Free energy of a mixed-spin Heisenberg cluster of six sites

Quantum spins a, c, d, e, f of size 1 and b of size 3/2 have H = ΣJ S·S′ = a·b + b·c + b·e + b·f + c·d. With ħ and Boltzmann's constant 1, bound F = −T ln Z at T = 2.

Bounds are rounded outwards (lower ones down, upper ones up), and the gaps between them come from the printed numbers.

There are 3⁵ × 4 = 972 states. With X = S(S + 1) = 2 and 15/4, the means mₙ of Hⁿ over them are m₁ = 0, m₂ = ΣJ²XX′/3 = (4×2×(15/4) + 2²)/3 = 34/3 and, with no triangles, m₃ = −ΣJ³XX′/6 = −(4×2×(15/4) + 2²)/6 = −17/3. Exact integer traces give the next ones as 1931/6, −6055/12, 314617/24, −1860257/48.

Adding angular momenta, b·(a + e + f) ≥ −6 and c·(b + d) ≥ −7/2, so H ≥ −19/2. Parallel spins give the ceiling 7.

Z/972 is the mean over the spectrum of φ(x) = exp(−(1/2)x), whose derivatives alternate in sign. A Gauss, Radau or Lobatto rule replaces the spectrum by a few weighted nodes with the same first K moments. It fixes none, one or both of those two ends as nodes, and the others are the roots of an orthogonal polynomial. By Hermite's remainder it overestimates Z if it has a node at −19/2, and otherwise underestimates it.
K = 2: Radau gives (136/1219) φ(−19/2) + 0.8884 φ(68/57) ≈ 12.895 + 0.489, so F ≥ −18.947.
   Radau gives (147/181) φ(−34/21) + (34/181) φ(7) ≈ 1.8248 + 0.0057, so F ≤ −14.967.
K = 3: Lobatto gives 0.05639 φ(−19/2) + 0.8190 φ(−136/331) + 0.1246 φ(7) ≈ 6.518 + 1.006 + 0.004, so F ≥ −17.796.
   Gauss, from the roots of 6x² + 3x − 68, gives 0.4630 φ((−3 − √1641)/12) + 0.5370 φ((−3 + √1641)/12) ≈ 2.837 + 0.113, so F ≤ −15.922.
K = 4: Radau, from the roots of 1513x² − 2502x − 13260, gives 0.02643 φ(−19/2) + 0.5769 φ(−2.247) + 0.3967 φ(3.901) ≈ 3.055 + 1.774 + 0.056, so F ≥ −16.932.
   Radau, from the roots of 8398x² + 28209x − 56304, gives 0.29164 φ(−4.7658) + 0.63802 φ(1.407) + 0.070338 φ(7) ≈ 3.160 + 0.316 + 0.002, so F ≤ −16.251.
K = 5: Lobatto, from the roots of 173452x² + 196051x − 1321736, gives 0.015890 φ(−19/2) + 0.41051 φ(−3.383) + 0.52144 φ(2.253) + 0.052155 φ(7) ≈ 1.837 + 2.228 + 0.169 + 0.002, so F ≥ −16.646.
   Gauss, from the roots of x³ + 1.4665x² − 27.664x − 10.953, gives 0.1623 φ(−5.865) + 0.5908 φ(−0.3900) + 0.2469 φ(4.788) ≈ 3.047 + 0.718 + 0.023, so F ≤ −16.422.
K = 6: Radau, from the roots of x³ − 1.4355x² − 22.865x + 14.480, gives 0.0098725 φ(−19/2) + 0.2670 φ(−4.444) + 0.54375 φ(0.6196) + 0.17936 φ(5.259) ≈ 1.141 + 2.463 + 0.399 + 0.013, so F ≥ −16.540.
   Radau, from the roots of x³ + 5.091x² − 15.49x − 35.26, gives 0.098074 φ(−6.626) + 0.48886 φ(−1.664) + 0.37568 φ(3.198) + 0.037387 φ(7) ≈ 2.694 + 1.123 + 0.076 + 0.001, so F ≤ −16.477.

Twenty traces took 0.4 s. Gaps are relative to −T ln 972 − F, which is 2.74 at the last row's midpoint, and K = 11 is skipped.
K | F ≥ | F ≤ | gap
6 | −16.540 | −16.477 | 2.3%
7 | −16.512 | −16.496 | 0.58%
8 | −16.5048 | −16.5013 | 0.13%
9 | −16.50309 | −16.50239 | 0.026%
10 | −16.50279 | −16.50265 | 0.0051%
12 | −16.5027126 | −16.5027092 | 0.00012%
13 | −16.50271072 | −16.50271026 | 1.7×10⁻⁵%
For the lower bound at K = 6, the bond-by-bond floor −12 gives −16.592, and the floor −9.01 from a certified diagonalization gives −16.531.

Lieb's coherent-state bounds put Z/972 between those of classical spins of lengths S and S + 1. On this tree they are products of sinh(u)/u over bonds, where u is |J|/T times the two lengths. The shorter spins have u = 3/4 (×4), 1/2 and the longer ones 5/2 (×4), 2, so −22.02 ≤ F ≤ −14.57.

The susceptibility has χT = tr M²e^(−H/T)/Z, with M = ΣSᶻ. The same rules bound that trace, on the spectrum weighted by M², and it is divided by the opposite bound on Z. The mean of M² over all states is ΣX/3 = 55/12, that of M²H is (2/9)ΣJXX′ = 68/9, and higher powers of H give 1147/18, 6989/36, 135985/72, 2690249/432. With K = 12:
T | F ≥ | F ≤ | χT ≥ | χT ≤
8 | −55.753 | −55.752 | 3.740 | 3.741
4 | −28.950 | −28.949 | 3.117 | 3.118
2 | −16.503 | −16.502 | 2.427 | 2.428
1 | −11.519 | −11.516 | 1.982 | 1.992
1/2 | −9.95 | −9.85 | 1.38 | 2.08